Random isotopes in a harmonic fcc lattice: the zero-point energy

Atoms of mass 1 (A) and 3 (B) on an infinite fcc lattice with alternating (001) layers of A and B atoms move in three dimensions. A spring along the unit vector d costs ½K(d·(x_i − x_j))², with K = 1 to first neighbours (6 springs per atom). Independently, with probability 2/3, each B atom has its mass multiplied by 2.
Bound the quantum ground-state energy per atom, e, with ħ = 1.

Bounds and ranges, including those in percent, are rounded outwards (lower ends down, upper ends up). Gaps and other percentages come from the printed bounds.

Let ξ = 1 or 1/2 be the factor on a B atom's inverse mass, so that ξ_k = ⟨ξᵏ⟩ = 2/3, 1/2, 5/12, 3/8. With D the force-constant matrix in mass-weighted coordinates, e = ½ tr √D per atom. This is 2.284777 to 2.285766 if every ξ = 1, and 2.044877 to 2.046498 if every ξ = 1/2. It is jointly concave in the ξ's and, as a trace norm, jointly convex in their square roots. By Jensen's inequality, the uniform crystal with ξ = 2/3 gives e ≤ 2.13553, and that with ξ = 0.6476 ≤ ⟨√ξ⟩² gives e ≥ 2.12455. With Φ the force constants, D has the spectrum of D′ = √Φ M⁻¹ √Φ, which is linear in the ξ's. Raising one ξ lowers D′^(−1/2), and with it the slope of e in any other, so e is also concave in the probability. Two pure domains thus give e ≥ 1/3 × 2.284777 + 2/3 × 2.044877 ≥ 2.12484.

At most μ₀ = 3 modes per atom can have ω > 0. The moments μ_k = tr Dᵏ per atom are sums over closed walks on the atoms. Staying has the matrix weight Σ K ddᵀ/m, and stepping along a spring −K ddᵀ/m. Using one B atom j times brings a factor ξ_j:
μ₁ = 6 + 2ξ₁ = 22/3
μ₂ = 26 + (8/3)ξ₁ + (8/3)ξ₂ + (2/9)ξ₁² = 2366/81
μ₃ = 120 + 17ξ₁ + (16/3)ξ₂ + (1/3)ξ₁² + (32/9)ξ₃ + (8/9)ξ₁ξ₂ = 3670/27
μ₄ = 582 + (304/3)ξ₁ + (296/9)ξ₂ + (41/9)ξ₁² + (256/27)ξ₃ + (16/9)ξ₁ξ₂ + (128/27)ξ₄ + (128/81)ξ₁ξ₃ + (22/27)ξ₂² + (4/81)ξ₁²ξ₂ = 984149/1458

Now 2e sums ω over the modes, and μ_k sums ω²ᵏ. By Hölder's inequality, e ≤ ½√(μ₀μ₁) ≤ 2.3453 and e ≥ ½√(μ₁³/μ₂) ≥ 1.8372. Polynomials that are nonnegative for ω ≥ 0 and have no odd power beyond ω, summed over the modes, do better:
(ω − 1)²(ω − 2)²(ω² + 6ω + 11) = ω⁶ − 12ω⁴ + 75ω² − 108ω + 44 ≥ 0, so 216e ≤ 44μ₀ + 75μ₁ − 12μ₂ + μ₃, or e ≤ 2.1640.
ω(ω − 1.5)²(ω − 2.5)²(316ω³ + 2528ω² + 7201ω + 7680) = 316ω⁸ − 5597ω⁶ + 36387.25ω⁴ − 129135.9375ω² + 108000ω ≥ 0, so 216000e ≥ 129135.9375μ₁ − 36387.25μ₂ + 5597μ₃ − 316μ₄, or e ≥ 1.9981.

Such polynomials with n double roots need the moments up to μ_2n, and the best roots are Gauss nodes. The moments are exact, from an expansion in the fluctuations of ξ with the listed number of terms.
n | μ_2n/μ_(2n−1) | terms | e ≥ | e ≤ | gap/upper bound | seconds from n − 1 to n
2 | 4.97 | 3786 | 2.022 | 2.154 | 6.1% | 0.02
3 | 5.32 | 29302 | 2.091 | 2.135 | 2.1% | 0.1
4 | 5.55 | 197170 | 2.1119 | 2.1292 | 0.81% | 0.9
5 | 5.71 | 1281946 | 2.11875 | 2.12760 | 0.42% | 6
The moments haven't caught up with the lower bound from uniform crystals, and 2.12484 ≤ e ≤ 2.12760.

The random mixture lies at most 0.13% above two pure domains. At other probabilities, with n = 4 or the domains for the lower bound:
probability | μ₁ | μ₂ | e ≥ | e ≤ | excess over domains
0.1 | 7.9 | 31.201 | 2.2607 (domains) | 2.2640 | at most 0.15%
0.25 | 7.75 | 8833/288 | 2.2248 (domains) | 2.2284 | at most 0.17%
0.5 | 7.5 | 715/24 | 2.1648 (domains) | 2.1690 | at most 0.20%
0.75 | 7.25 | 8329/288 | 2.1048 (domains) | 2.1093 | at most 0.22%
0.9 | 7.1 | 28.401 | 2.0688 (domains) | 2.0735 | at most 0.23%